Temple and Schur bounds for V₅ as a 5-site fragment of the triangular lattice

Sites 1, 2 are V⁴⁺ (s = 1/2); sites 3, 4, 5 are V³⁺ (s = 1). H = Σ J Sᵢ·Sⱼ over 5 bonds (model values, cm⁻¹):
J = 80 on 1–3
J = 60 on 1–4, 2–5
J = 22 on 4–5
J = 20 on 3–4
Bound E(S), the lowest energy of total spin S, and find the ground state's spin.

Bounds are rounded outwards (lower ones down, upper ones up), and the squared elements w and the terms of Schur's sum are rounded up. Errors and differences come from the printed numbers.

With S(…) summing spins, H is H₀ = 80 S₁·S₃ + 60 S₂·S₅ + 20 S(1,2,3,5)·S₄ plus V = 40 S₁·S₄ − 20 S₂·S₄ + 2 S₄·S₅. If S(1,3), S(2,5) and S(1,2,3,5) have spins a, b and c, H₀ has Kambe's levels ε = 40 a(a+1) + 30 b(b+1) − 10 c(c+1) + 10 S(S+1) − 212.5. Piece by piece,
  2 S₄·S(1,5) ≥ −2×1×(3/2 + 1) = −5
  38 S₁·S₄ ≥ −38×(1/2)×(1 + 1) = −38
  −20 S₂·S₄ ≥ −20×(1/2)×1 = −10
Pairs in several pieces get their full J: 38 + 2 = 40 on 1–4. So V ≥ −5 − 38 − 10 = −53.

By Weyl, a sector's nth level is at least its nth ε − 53; ρ is this bound for n = 2. Its first Kambe state has ⟨H⟩ = η ≥ E, where each bond of V adds J × projection factors × the dot product of the groups it joins. V's squared elements w to other states follow from 6j symbols, and only nonzero ones are listed. Temple gives E ≥ η − Σw/(ρ − η) if η < ρ. The Schur complement gives E ≥ L if L < ρ and Σ w/(ε − 53 − L) ≤ η − L.

S = 0, 4 multiplets: (a, b, c) = (1/2, 1/2, 1) at ε = −180, (1/2, 3/2, 1) at −90, (3/2, 1/2, 1) at −60, (3/2, 3/2, 1) at 30.
  η = −180 + 40×(−1/6)×(−2) − 20×(−1/6)×(−2) + 2×(2/3)×(−2) = −176, and ρ = −143.
  To (1/2, 3/2, 1) at −90: w = (−20 − 2)²×2/9 < 107.6
  To (3/2, 1/2, 1) at −60: w = 40²×2/9 < 355.6
  Temple: E ≥ −176 − 463.2/33 ≥ −190.04.
  Schur: L = −183.68 works, as 107.6/40.68 + 355.6/70.68 ≤ 2.646 + 5.032 = 7.678 ≤ 7.68.

S = 1, 9 multiplets: (a, b, c) = (1/2, 1/2, 1) at ε = −160, (1/2, 1/2, 0) at −140, (1/2, 3/2, 2) at −110, (3/2, 1/2, 2) at −80, …
  η = −160 + 40×(−1/6)×(−1) − 20×(−1/6)×(−1) + 2×(2/3)×(−1) = −158, and ρ = −193.
  To (1/2, 1/2, 0) at −140: w = (40 + 20 + 4×2)²×1/18 < 256.9
  To (1/2, 3/2, 2) at −110: w = (−20 − 2)²×5/18 < 134.5
  To (3/2, 1/2, 2) at −80: w = 40²×5/18 < 444.5
  To (1/2, 3/2, 1) at −70: w = (−20 − 2)²×1/18 < 26.89
  To (3/2, 1/2, 1) at −40: w = 40²×1/18 < 88.89
  Temple fails, as η ≥ ρ.
  Schur: L = −201.07 works, as 256.9/8.07 + 134.5/38.07 + 444.5/68.07 + 26.89/78.07 + 88.89/108.07 ≤ 31.834 + 3.533 + 6.531 + 0.345 + 0.823 = 43.066 ≤ 43.07.

S = 2, 8 multiplets: (a, b, c) = (1/2, 1/2, 1) at ε = −120, (1/2, 3/2, 2) at −70, (3/2, 1/2, 2) at −40, (1/2, 3/2, 1) at −30, …
  η = −120 + 40×(−1/6) − 20×(−1/6) + 2×(2/3) = −122, and ρ = −123.
  To (1/2, 3/2, 2) at −70: w = (−20 − 2)²×1/2 = 242
  To (3/2, 1/2, 2) at −40: w = 40²×1/2 = 800
  To (1/2, 3/2, 1) at −30: w = (−20 − 2)²×1/18 < 26.89
  To (3/2, 1/2, 1) at 0: w = 40²×1/18 < 88.89
  Temple fails, as η ≥ ρ.
  Schur: L = −147.75 works, as 242/24.75 + 800/54.75 + 26.89/64.75 + 88.89/94.75 ≤ 9.778 + 14.612 + 0.416 + 0.939 = 25.745 ≤ 25.75.

Diagonalization certifies −181.165 ≤ E(0) ≤ −181.164. Errors from that upper end, relative to η − E ≈ −176 + 181.164 = 5.164, with Schur and Ritz keeping the lowest Kambe states exactly:
  Weyl: ≥ −233 (1004%)
  Temple: ≥ −190.04 (172%)
  1 state: ≥ −183.68 (49%), ≤ −176 (100%)
  2 states: ≥ −182.29 (22%), ≤ −177.14 (78%)
  3 states: ≥ −181.229 (1.3%), ≤ −180.95 (4.1%)
Second-order perturbation theory, −176 − 107.6/90 − 355.6/120 ≈ −180.16, is too high by 19% of η − E.

For other spins Weyl gives E(3) ≥ −63 from (1/2, 3/2, 2), E(4) ≥ 77 from (3/2, 3/2, 3). That leaves S = 0 and 1 open. With every sector diagonalized, E(0) ≤ −181.164 and any other spin has E ≥ −177.676, so 0 is lowest, by at least 3.488 cm⁻¹.